Delsarte–Yudin and Cohn–Woo three-point bounds for 25 particles on the sphere S⁷ with the image-screened repulsion 1/r − 1/√(r² + 0.36)

N = 25 classical particles lie on the unit sphere in ℝ⁸, and r is the chord between two. The energy E sums 1/r − 1/√(r² + 0.36) over all 300 pairs, and E₀ is its minimum.

Bounds are rounded outwards (lower ones down, upper ones up). The percentages that pairs and triples leave or close come from the printed bounds.

Write 1/r − 1/√(r² + 0.36) as f(t), with t = x·y = 1 − r²/2. The zonal polynomials of S⁷ are P₁ = t, P₂ = (8t² − 1)/7, P₃ = (10t³ − 3t)/7, P₄ = (40t⁴ − 20t² + 1)/21, … By the addition theorem, each structure factor S_k = 1 + (2/25) Σ_pairs P_k(t) is a sum of squares. For h = Σ c_k P_k,
E = 312.5 c₀ − 12.5 h(1) + Σ_pairs (f − h) + 12.5 Σ_(k≥1) c_k S_k,
so E₀ ≥ 312.5 c₀ − 12.5 h(1) if h ≤ f and c₁, c₂, … ≥ 0.

Where should h touch f? The uniform moments are ⟨t^j⟩ = 0, 1/8, 0, 3/80, … If S₁ to S_m vanished, a particle's 24 partners would have Σ t^j = 25⟨t^j⟩ − 1 = −1, 17/8, −1, −1/16, … up to j = m. Rule m, the Gauss or Radau quadrature for these sums, puts w partners at each root t of a polynomial. As f's derivatives are nonnegative, its Hermite interpolant there is an h ≤ f. Each has c_k ≥ 0, and proves E₀ ≥ 12.5 Σ w f. The last column is the rule's own 1 + Σ w P_(m+1)(t), which no real configuration can make negative. All entries are calculated from the unrounded t and w.
m | polynomial | t (w) | f(t) | lower bound | S_(m+1)
1 | 24t + 1 | −1/24 (24) | 0.05307 | 15.92 | −2.4
2 | (t + 1)(184t − 9) | −1 (2.07), 0.049 (21.93) | 0.02109, 0.06019 | 17.044 | −1.5
3 | 128t² + 56t − 9 | −9/16 (5.82), 1/8 (18.18) | 0.03001, 0.06750 | 17.523 | 1.2
At m = 4, the rule has a root outside (−1, 1). Rule 3 has S₅ = 1.8, S₆ = 0.72, S₇ = 0.65, S₈ = 1.2, S₉ = 1.1, and nothing negative up to k = 16, so by duality those degrees add nothing.

For an explicit h of degree 3, round the nodes to −0.6, −0.6, 0.1, 0.1 (doubled where h is tangent). Calculated unrounded and shown to 5 decimals, f's divided differences are
order 0: 0.02902, 0.02902, 0.06494, 0.06494
order 1: 0.02582, 0.05132, 0.09908
order 2: 0.03643, 0.06823
order 3: 0.04542
h = 0.02902 + 0.02582(t + 0.6) + 0.03643(t + 0.6)² + 0.04542(t + 0.6)²(t − 0.1)
= 0.05599 + 0.08044t + 0.0864t² + 0.04542t³
= 0.06679 + 0.09406 P₁ + 0.0756 P₂ + 0.0318 P₃.
Here f − h = (t + 0.6)²(t − 0.1)² f⁽⁴⁾(ξ)/24 ≥ 0, h(1) = 0.26825 and E₀ ≥ 17.51.

Could real particles follow rule 3? Call its shells A, B. The polynomials ℓ_a = Σ ℓ_ak P_k that are 1 on shell a and 0 on the others are 0.1818 − 1.4545 P₁, 0.8182 + 1.4545 P₁. Sums of their products would be uniform averages, so a pair in shell c, at t, would carry 25 Σ ℓ_ak ℓ_bk P_k(t)/n_k − ℓ_a(1)δ_bc − ℓ_b(1)δ_ac triangles with the other sides a and b, where n_k = 1, 8 counts harmonics. The table uses the unrounded t and ℓ.
ab on c | Gram determinant | count
AA on A | −0.305 | −0.347
AB on A | 0.431 | 5.165
BB on A | 0.635 | 13.017
AA on B | 0.431 | 1.653
AB on B | 0.635 | 4.165
BB on B | 0.957 | 13.017
The count is negative for AA on A. About one particle, each of its B partners would see others at azimuthal cosines −0.587 (×4.165), 0.111 (×13.017), so (from the unrounded values) their structure factors on S⁶ would start 0, 0, 0.26, 1.3, 1.71, 0.65.

For three distinct particles x, y, z let u = x·y, v = x·z, p = y·z − uv and q = (1 − u²)(1 − v²). The zonal polynomials of the azimuths about x become Q₀ = 1, Q₁ = p, Q₂ = (7p² − q)/6, Q₃ = (3p³ − pq)/2, Q₄ = (33p⁴ − 18p²q + q²)/16, Q₅ = (143p⁵ − 110p³q + 15pq²)/48, … Averaged over triples, M_k[i, j] = 23⟨u^i v^j Q_k⟩ + ⟨u^(i+j) (1 − u²)^k⟩ is positive semidefinite, by the same addition theorem, and the Gram determinant requires q ≥ p². A semidefinite program adds this up to total degree D, and interval arithmetic verifies its bound.
D | moments | nearest shells t (w) with w > 0.06, uncertified | lower bound | seconds
6 | 22 | −1 (0.1), −0.55 (5.7), −0.03 (1.6), 0.14 (16.6) | 17.5390 | 0.2
8 | 40 | −0.62 (4.2), −0.27 (2.7), 0.13 (16.7), 0.38 (0.5) | 17.5879 | 0.4
10 | 66 | −0.75 (0.5), −0.57 (4.5), −0.03 (6.7), 0.17 (12.1), 0.35 (0.2) | 17.5952 | 0.5
12 | 101 | −0.8 (0.2), −0.59 (4.2), −0.35 (0.9), 0.02 (9.1), 0.2 (9.5) | 17.5973 | 2.7
14 | 146 | −0.63 (3.2), −0.47 (1.9), 0.003 (8.3), 0.18 (10.1), 0.3 (0.4) | 17.5981 | 14
16 | 203 | …, −0.49 (1.7), −0.13 (1), 0.02 (8.6), 0.19 (8.9), 0.28 (0.6) | 17.5993 | 27

The best of 1000 numerical descents has, numerically, 6 kinds of site (10 + 5 + 3 + 3 + 3 + 1), with t from −0.818 to 0.286. Its verified energy gives 17.5993 ≤ E₀ ≤ 17.6340. Random positions average 22.491, so the correlation energy (the amount that the upper bound saves) is 4.857. Pairs alone leave 2.3% of the correlation energy. Triples close 14.4% of that at D = 6, 58.5% at D = 8, 65.0% at D = 10, 66.9% at D = 12, 67.7% at D = 14 and 68.7% at D = 16, leaving 0.71%.

At D = 8 the gain over pairs (uncertified) falls to 49% without M₀, 27% without M₁ and 59% without M₂. It stays above 95% without any one of q ≥ p², M₃ and M₄. At D = 16, S₁ to S₅ are 0, 0.0037, 0.015, 1.4, 1.5 in the relaxed optimum (where 0 means under 10⁻⁴) and 2.9×10⁻⁶, 0.0097, 0.043, 1.4, 1.4 in the trial. On the trial, the certificate's slack comes from penalized triangles (49%), M₂ (19%), M₃ (15%), M₁ (13%) and smaller terms (4%). No pair's slack can exceed the gap, so interval bounds on it show that a ground state has every r ≥ 0.37.